Quenched free energy of a disordered monomer–dimer gas on a ladder

Dimers cover bonds of an infinite two-leg ladder without sharing sites. A step adds a rung, with weight u for a dimer on it, and x for each dimer from it to the next rung. Steps are independently of type A with (x, u) = (3, 1) or B with (x, u) = (1, 2), equally likely. Bound γ = lim ⟨ln Z⟩/N = −βf per step.

Bounds are rounded outwards (lower ones down, upper ones up), as are the least and greatest ratios below. Gaps come from the printed numbers.

The state is the number of dimers that reach forward, 0, 1 or 2. From the old state (row) to the new (column), the transfer matrices are A = [2 6 9; 1 3 0; 1 0 0] and B = [3 2 1; 1 1 0; 1 0 0].

By Jensen, averaging Z itself bounds γ from above: (1/2)A + (1/2)B = [5 8 10; 2 4 0; 2 0 0]/2 has the characteristic polynomial 2λ³ − 9λ² − 8λ + 20 and top eigenvalue 4.89983, so γ ≤ 1.5893. Multiplying each type's matrix by some c > 0 only adds ⟨ln c⟩ to γ, but can improve this annealed bound (Morita). Annealing shifts the types' frequencies to 0.590 and 0.410, and c = (2, 3) counters that. It gives [13 18 21; 5 9 0; 5 0 0]/2, with eigenvalue 11.8042, and subtracting (1/2) ln 2 + (1/2) ln 3 leaves γ ≤ 1.5726. Such weights on runs of 2, 3 and 4 steps give 1.572270, 1.5722362 and 1.5722338. From below, ln Z is convex in the entries' logarithms, so each entry may be replaced by its geometric mean: [2.44949 3.46410 3; 1 1.73205 0; 1 0 0] has eigenvalue 4.4181, and γ ≥ 1.4857.

End the product of matrices with the column e = (4, 1, 1), which doesn't change γ. A step M after the k steps W multiplies Z by a weighted mean of the ratios of WMe's components to We's, whatever came earlier. So the mean logarithms of the least and greatest ratio bound γ.
k = 0: Ae = (23, 7, 4): 4 to 7; Be = (15, 5, 4): 15/4 to 5. So (1/2) ln 4 + (1/2) ln(15/4) ≤ γ ≤ (1/2) ln 7 + (1/2) ln 5, or 1.354 ≤ γ ≤ 1.778.
k = 1: AAe = (124, 44, 23): 124/23 to 44/7; ABe = (96, 30, 15): 15/4 to 30/7; BAe = (87, 30, 23): 23/4 to 6; BBe = (59, 20, 15): 15/4 to 4. So (1/4) ln(124/23) + (1/2) ln(15/4) + (1/4) ln(23/4) ≤ γ ≤ (1/4) ln(44/7) + (1/4) ln(30/7) + (1/4) ln 6 + (1/4) ln 4, or 1.519 ≤ γ ≤ 1.618.
k = 2: AAAe = (719, 256, 124): 124/23 to 64/11; AABe = (507, 186, 96): 507/124 to 93/22; ABAe = (561, 177, 87): 29/5 to 59/10; ABBe = (373, 119, 59): 373/96 to 119/30; BAAe = (483, 168, 124): 124/23 to 28/5; BABe = (363, 126, 96): 121/29 to 21/5; BBAe = (344, 117, 87): 29/5 to 117/20; BBBe = (232, 79, 59): 232/59 to 79/20. So 1.556 ≤ γ ≤ 1.582.
k = 3: AAAAe = (4090, 1487, 719): 5.688 to 5.809; AAABe = (2994, 1065, 507): 507/124 to 4.165; AABAe = (2967, 1092, 561): 187/32 to 182/31; AABBe = (1991, 730, 373): 373/96 to 3.928; ABAAe = (3090, 987, 483): 5.508 to 329/59; ABABe = (2346, 741, 363): 121/29 to 247/59; ABBAe = (2173, 695, 344): 5.825 to 695/119; ABBBe = (1469, 469, 232): 232/59 to 67/17; BAAAe = (2793, 975, 719): 133/23 to 325/56; BAABe = (1989, 693, 507): 507/124 to 33/8; BABAe = (2124, 738, 561): 187/32 to 41/7; BABBe = (1416, 492, 373): 373/96 to 82/21; BBAAe = (1909, 651, 483): 5.549 to 217/39; BBABe = (1437, 489, 363): 121/29 to 163/39; BBBAe = (1353, 461, 344): 344/59 to 461/79; BBBBe = (913, 311, 232): 232/59 to 311/79. The unrounded ratios give 1.5684 ≤ γ ≤ 1.5748.

Gaps are relative to the plain annealed bound's excess over the last row's midpoint, 0.0171.
k | sequences | γ ≥ | γ ≤ | gap | time
3 | 16 | 1.5684 | 1.5748 | 37% | <0.01 s
4 | 32 | 1.5710 | 1.5729 | 11% | <0.01 s
5 | 64 | 1.57196 | 1.57244 | 2.8% | <0.01 s
6 | 128 | 1.57214 | 1.57229 | 0.88% | <0.01 s
7 | 256 | 1.572212 | 1.572251 | 0.23% | <0.01 s
8 | 512 | 1.572226 | 1.572238 | 0.070% | <0.01 s
10 | 2,048 | 1.57223284 | 1.57223375 | 0.0053% | 0.01 s

The periodic chain AB = [21 10 2; 6 5 1; 3 2 1] grows at 1.5987 per step, above γ. Long pure stretches, with eigenvalues 5.7486 and 3.9354, give 1.5595, below γ.